A two-dimensional exciton moving across a magnetic field

An electron and a hole with mass ratio m_h/m_e = 7 have pseudomomentum K = 4 across a field B = 4, which puts their guiding centres K/B = 1 apart. In units with reduced mass and Coulomb coupling 1, their relative motion has H = ½(p + A)² + 0.875(x − 1)² + 0.875y² − 1/r, with A = (−1.5y, 1.5x). Enclose E, the lowest level, in the 2D continuum.

Bounds, including intermediate ones, are rounded outwards (lower ones down, upper ones up), and each ε up to which W ≥ 0 is proved is rounded down. Gaps and percentages come from the printed numbers.

Expanded, H = H₀ − 1/r with H₀ = ½p² + 2r² − 1.75x + 1.5L_z + 0.875. Its normal modes have Ω⁴ − 12.5Ω² + 3.0625 = 0, or Ω = 0.5 and 3.5. So its spectrum starts at E₀ = 2.

By the diamagnetic inequality, 0.445(p + A)² − 1/r ≥ −2/0.89. The rest of H is at least 0.468, so E ≥ −1.780. Giving 0.16p² to the attraction puts its level n = 1/2 at −2/0.32. Then H₀ − 0.16p² has Ω⁴ − 9.94Ω² + 0.2209 = 0, or Ω = 0.1492 and 3.149; and a classical minimum of −63/47, so it's at least 0.308. Together, E ≥ −5.942. From above, the trial function e^(−λr) with n, m = 1/2, 0 has ⟨H⟩ = 0.5λ² − 2λ + 0.875 + 3/λ², and λ = 2.4 gives E ≤ −0.524.

To prove E ≥ ε, show that H − ε has no negative eigenvalue. For a share t of the kinetic energy, write H − ε = [t(p² + λ²)/2 − 1/r] + W. The bracket is diagonal in the Sturmians, which are Coulomb functions with the common exponent λ and ⟨1/r⟩ = 1. Its entries are tλn − 1, with n = radial nodes + |m| + ½, so only the first few are negative. If W ≥ 0, then W ≥ WP(PWP)⁻¹PW for any projector P (Aronszajn), and with P on a few Sturmians that leaves a finite matrix. For one function φ, with w = ⟨s, Wφ⟩ on each Sturmian s, the determinant changes sign, so that one negative eigenvalue is lifted, if ⟨φ, Wφ⟩ + Σw²/(tλn − 1) < 0. Sturmians left out of a table have w = 0.

Take t = 0.32, λ = 3 and ε = −1.22. Then H₀ − 0.16p² has Ω⁴ − 9.94Ω² + 0.2209 = 0, or Ω = 0.149242 and 3.14924; and a classical minimum of −63/47, so it's at least 0.30881. That is at least ε + tλ²/2 = 0.22, so W ≥ 0. For the single Sturmian φ with n, m = 1/2, 0, which L_z annihilates,
  Wφ = [1.02/r − 2.405 + 2r² − 1.75x]φ.
The table has each operator's element between s and φ at λ = 1. By scaling, w is their sum with the weights −2.405/3 ≈ −0.80167, 2/3³ ≈ 0.074074 and −1.75/3² ≈ −0.19444, plus 1.02 for s = φ.
s (n, m) | overlap | r² | x | w | tλn − 1 | w²/(tλn − 1)
1/2, 0 | 1/2 | 3/4 | 0 | 0.6747 | −0.52 | −0.8754
3/2, 0 | −1/2 | −9/4 | 0 | 0.2342 | 0.44 | 0.1247
3/2, 1 | 0 | 0 | 3√2/8 | −0.1031 | 0.44 | 0.02416
3/2, −1 | 0 | 0 | 3√2/8 | −0.1031 | 0.44 | 0.02416
5/2, 0 | 0 | 9/4 | 0 | 0.1667 | 1.4 | 0.01985
5/2, 1 | 0 | 0 | −√6/8 | 0.05953 | 1.4 | 0.0025
5/2, −1 | 0 | 0 | −√6/8 | 0.05953 | 1.4 | 0.0025
7/2, 0 | 0 | −3/4 | 0 | −0.05556 | 2.36 | 0.0013
The last column and ⟨φ, Wφ⟩ = 0.6747 add up to −0.0015 < 0. That lifts the bracket's only negative entry, so E ≥ −1.22.

A mixture φ = Σ c·s does better, at t = 0.24, λ = 4 and ε = −0.89. Then H₀ − 0.12p² has Ω⁴ − 10.58Ω² + 0.6241 = 0, or Ω = 0.24356 and 3.2436; and a classical minimum of −189/316, so it's at least 1.1454. That covers ε + tλ²/2 = 1.03. With ⟨X⟩ for ⟨s, Xφ⟩ at λ = 4,
  w = ⟨s, Wφ⟩ = 3.04·n·c − 6.235⟨1⟩ + 2⟨r²⟩ − 1.75⟨x⟩, as L_z annihilates φ.
s (n, m) | c | ⟨1⟩ | ⟨r²⟩ | ⟨x⟩ | w | tλn − 1 | w²/(tλn − 1)
1/2, 0 | 5 | 0.75000 | 0.093750 | 0 | 3.1113 | −0.52 | −18.616
3/2, 0 | −1 | −1.0000 | −0.32813 | 0 | 1.0187 | 0.44 | 2.3585
3/2, 1 | 0 | 0 | 0 | 0.265165 | −0.46404 | 0.44 | 0.48939
3/2, −1 | 0 | 0 | 0 | 0.265165 | −0.46404 | 0.44 | 0.48939
5/2, 0 | 0 | 0.250000 | 0.421875 | 0 | −0.71500 | 1.4 | 0.36516
5/2, 1 | 0 | 0 | 0 | −0.22964 | 0.40187 | 1.4 | 0.115
5/2, −1 | 0 | 0 | 0 | −0.22964 | 0.40187 | 1.4 | 0.115
7/2, 0 | 0 | 0 | −0.234375 | 0 | −0.46875 | 2.36 | 0.0931
7/2, 1 | 0 | 0 | 0 | 0.054127 | −0.094722 | 2.36 | 0.00380
7/2, −1 | 0 | 0 | 0 | 0.054127 | −0.094722 | 2.36 | 0.00380
9/2, 0 | 0 | 0 | 0.046875 | 0 | 0.093750 | 3.32 | 0.00265
Here Σ cw = 14.54 and the last column sums to −14.58. Their total is negative, so E ≥ −0.89.

Now P takes all Sturmians with n ≤ N. The upper bound is Rayleigh–Ritz's in the same shells, with its own λ, and both are checked in interval arithmetic.
N | functions | λ | t | lower | upper | gap/binding | seconds, given λ
1/2 | 1 | 2.8 | 0.32 | −1.20 | −0.52 | 0.25 | 0.02
3/2 | 4 | 3.5 | 0.27 | −0.771 | −0.637 | 0.050 | 0.02
5/2 | 9 | 4 | 0.23 | −0.703 | −0.6725 | 0.011 | 0.02
9/2 | 25 | 4 | 0.23 | −0.6821 | −0.68061 | 5.6e-4 | 0.02
13/2 | 49 | 5 | 0.17 | −0.681039 | −0.680972 | 2.5e-5 | 0.02
19/2 | 100 | 5 | 0.17 | −0.68098803 | −0.68098707 | 3.6e-7 | 0.04
The binding energy obeys 2.68098707 ≤ E₀ − E ≤ 2.68098803, and relative gaps use its lower end. The earlier lower bounds fall short of the best upper one by 41% (diamagnetic inequality), 196% (shared kinetic energy), 20% (one-function projection) and 7.8% (mixture).

Perturbation theory from −2 adds 1.625 at first order, and −159/256 (|m| = 0) and −0.2512 (|m| = 1) at second order. Its total, −1.247, is below the best lower bound by 21% of the binding energy.

Keeping only the lowest angular momenta, at N = 13/2 and the same λ, with t searched afresh:
max abs(m) | its weight in ψ at N = 19/2 (uncertified) | lower | upper
0 | 0.9669 | −0.82 | −0.584
1 | 0.0314 | −0.6840 | −0.6763
2 | 0.0015 | −0.68114 | −0.68062
3 | 9.7e-5 | −0.681043 | −0.680944
4 | 7.1e-6 | −0.681039 | −0.680970

At N = 13/2 and λ = 5, a small t leaves more Sturmians with tλn < 1, and a large t makes W ≥ 0 fail sooner:
t | 1/(tλ) | W ≥ 0 is proved up to ε = | lower
0.02 | 10.0 | 1.706 | none found
0.04 | 5.00 | 1.410 | −0.68176
0.09 | 2.22 | 0.655 | −0.68114
0.17 | 1.18 | −0.616 | −0.681039
0.3 | 0.667 | −3.151 | −3.16

The best Ritz function's moments (uncertified), with the first trial's in brackets, are ⟨1/r⟩ ≈ 4.48 (4.80), ⟨x²⟩ ≈ 0.142 (0.130), ⟨y²⟩ ≈ 0.115 (0.130), ⟨x⟩ ≈ 0.118 (0) and ⟨L_z⟩ ≈ −0.0240 (0).

Varying K/B, which leaves E₀ the same:
K/B | binding at least | at most
0.1 | 3.4516 | 3.4519
0.6 | 3.1779 | 3.1780
1 | 2.6809 | 2.6810
1.3 | 2.1522 | 2.1523

The lowest level of H + gx is concave in g, and its slope is the mean ⟨x⟩. So the chords between lower bounds at ±g and E ≤ −0.68098707 enclose that mean.
g | lower at g | lower at −g | mean ≥ | ≤
0.5 | −0.63225899 | −0.75178867 | 0.097 | 0.142
0.05 | −0.67521562 | −0.68697747 | 0.1154 | 0.1199
0.005 | −0.68040111 | −0.68157712 | 0.11719 | 0.11801
The exciton's velocity is dE/dK = 0.4375·(1 − ⟨x⟩), so 0.38587 ≤ dE/dK ≤ 0.38623, against 0.4375 without the field.